H in a magnetic field of 4 and in a tube of radius 1.5, m = −1: a moment bootstrap for the energy, and which identities to add

An electron moves at distance r from a charge 1 fixed at the origin, and at distance ρ from the z axis. A magnetic field of strength 4 is parallel to z. In the symmetric gauge, and with spin left out, it adds 4²/8 times the squared distance from the axis, and 4/2 times the angular momentum about it. A hard wall confines it to ρ ≤ 1.5. E is the lowest level with angular momentum −1 about the z axis. In atomic units
  H = −∇²/2 + V, with V = −1/r − 2 + 2ρ².
A large variational calculation gives E ≈ 1.77933 (computed). The task is to prove a lower bound without a basis set.

The configurations are 0 ≤ ρ ≤ r with ρ ≤ 1.5. The lowest state is unique and has no nodes beyond those that its symmetry forces, so it is χ times a function of r and ρ, where χ = x − iy. As ∇²χ = 0, ∇²(χf) = χΔf, where Δf = ∇²f + 2∇χ·∇f/χ. Then
  |∇r|² = 1, |∇ρ|² = 1, ∇r·∇ρ = ρ/r, Δr = 4/r, Δρ = 3/ρ.

Let ψ be the lowest state, ⟨X⟩ the mean of X with weight |ψ|², and g = ∇ ln(ψ/χ). For any function f, ⟨f(H − E)⟩ = 0, which after integrating by parts reads
  ⟨f|g|²/2 + f(V − E) − Δf/4⟩ = 0.
For any vector field Y, integrating by parts gives
  ⟨Y·g + div Y/2⟩ = 0,
where div includes the weight |χ|², so that div(h∇v) = ∇h·∇v + hΔv. Here Y and ∇f must stay bounded near the charges, have no jumps, and grow at most like a power, so that no boundary term is left. The bootstrap keeps a few of these identities, forgets that they come from a wave function, and allows any probability distribution of the configuration and of g that satisfies them. The bound is the lowest energy of any allowed distribution. An identity that this distribution already satisfies can't improve it alone. One that it violates may not either, if other distributions tie with it. To prove a bound, add the identities with multipliers, so that f and Y become sums. Completing the square in g gives
  ⟨f(V − E) − Δf/4 + div Y/2 − |Y|²/(2f)⟩ ≤ 0, provided that f ≥ 0.
So if the function in these brackets is nowhere negative with E₀ in place of E, then (E − E₀)⟨f⟩ ≥ 0, and E ≥ E₀. “Proved” means that this was verified rigorously for all configurations by Bernstein subdivision. Proved bounds are rounded down, and the gaps and their percentages come from the bounds and E as printed. Limits are for ε → 0⁺, and a vanishing probability can still add to a mean that is large there. The distributions are rounded, so they meet even the kept identities only to within about 3% of their terms.

Each round scans a list of 16 simple identities for single additions, taking each f with its matching Y. It also looks for groups, by adding all the identities up to some degree and, if they gain, dropping the least useful in turn. It sets aside additions that gain too little, are numerically doubtful, or would bring more than 6 new identities or 17 in all. Of the rest it keeps the one with the largest estimate of ln(old gap/new gap)/(n + 1), even if another has a better bound. Here n is the number of identities added, and the gap is to the computed E. Any other additions shown are picked afterwards, and only if their bounds are worse and don't nearly tie. The tests on the distributions also come afterwards, and play no part in the choice.

Start with (1) and (2):
  (1) f = 1: ⟨|g|²⟩/2 − ⟨1/r⟩ − 2 + 2⟨ρ²⟩ − E = 0.
  (2) Y = ∇r: ⟨∇r·g⟩ + 2⟨1/r⟩ = 0.
With f = 1 and Y = 0.5∇r, E ≥ −2.2 is proved, which leaves a gap of 4.0 to the computed E.
The allowed distribution with the lowest energy is about this one (computed), which no wave function has:
  probability 0.88 at r = 1/ε, ρ = 0 (far away, along the axis), with g = −0.5∇r
  probability 0.12 at r = 0.5, ρ = 0 (along the axis), with g = −0.5∇r

Round 1. Some of the candidate identities, tested on this distribution with E = −2.2:
  (3) Y = ρ³∇ρ: ⟨ρ³∇ρ·g⟩ + 3⟨ρ²⟩ = 0.
    Here the left side is 0 + 0 ≈ 0.00.
  (4) f = r: ⟨r|g|²⟩/2 − ⟨1/r⟩ − 1 − 2⟨r⟩ + 2⟨rρ²⟩ − E⟨r⟩ = 0.
    Here the left side tends to +∞.
  (5) Y = r∇r: ⟨r∇r·g⟩ + 5/2 = 0.
    Here the left side tends to −∞.
  (6) Y = ρ∇ρ: ⟨ρ∇ρ·g⟩ + 2 = 0.
    Here the left side is 0 + 2.00 ≈ 2.00.
  (7) Y = ρ²∇r: ⟨ρ²∇r·g⟩ + 3⟨ρ²/r⟩ = 0.
    Here the left side is 0 + 0 ≈ 0.00.
Adding identities to those kept so far would give (computed):
  (3): no gain (meaning under about 1% of what is left to gain)
  (4) and (5): no gain
  (6): E ≥ 1.0
  (7): no gain
Keep (6). With f = 1 and Y = 0.6∇r + 1.6ρ∇ρ, E ≥ 0.95 is proved, which leaves a gap of 0.83.
The allowed distribution with the lowest energy is about this one (computed), which no wave function has:
  probability 1 at r = 0.936, ρ = 0.936 (perpendicular to the axis), with g = −0.6∇r − 1.5∇ρ

Round 2. Some of the candidate identities, tested on this distribution with E = 0.95:
  (8) f = ρ²: ⟨ρ²|g|²⟩/2 − 2 − ⟨ρ²/r⟩ − 2⟨ρ²⟩ + 2⟨ρ⁴⟩ − E⟨ρ²⟩ = 0.
    Here the left side is 1.93 − 2.00 − 0.94 − 1.75 + 1.54 − 0.83 ≈ −2.05.
  (7) as above.
    Here the left side is −1.84 + 2.81 ≈ 0.97.
  (4) as above.
    Here the left side is 2.06 − 1.07 − 1.00 − 1.87 + 1.64 − 0.89 ≈ −1.13.
  (5) as above.
    Here the left side is −1.97 + 2.50 ≈ 0.53.
  (9) Y = rρ∇ρ: ⟨rρ∇ρ·g⟩ + 2⟨r⟩ + ⟨ρ²/r⟩/2 = 0.
    Here the left side is −1.84 + 1.87 + 0.47 ≈ 0.50.
  (10) f = r²: ⟨r²|g|²⟩/2 − 5/2 − ⟨r⟩ − 2⟨r²⟩ + 2⟨r²ρ²⟩ − E⟨r²⟩ = 0.
    Here the left side is 1.93 − 2.50 − 0.94 − 1.75 + 1.54 − 0.83 ≈ −2.55.
  (11) Y = r²∇r: ⟨r²∇r·g⟩ + 3⟨r⟩ = 0.
    Here the left side is −1.84 + 2.81 ≈ 0.97.
Adding identities to those kept so far would give (computed):
  (7) and (8): E ≥ 1.11
  (4), (5) and (9): E ≥ 1.18
  (10) and (11): no gain
Keep (4), (5) and (9). Leaving one of them out would give, for example (computed):
  (4) and (5) alone: no gain
  (4) and (9) alone: no gain
With f = 1 + 0.9r and Y = (1 + 1.1r)∇r + (0.83ρ + 1.8rρ)∇ρ, E ≥ 1.16 is proved, which leaves a gap of 0.62.
One more round was tried, but did not end in a better proved bound.

With 6 identities, the gap is 16% of the first one.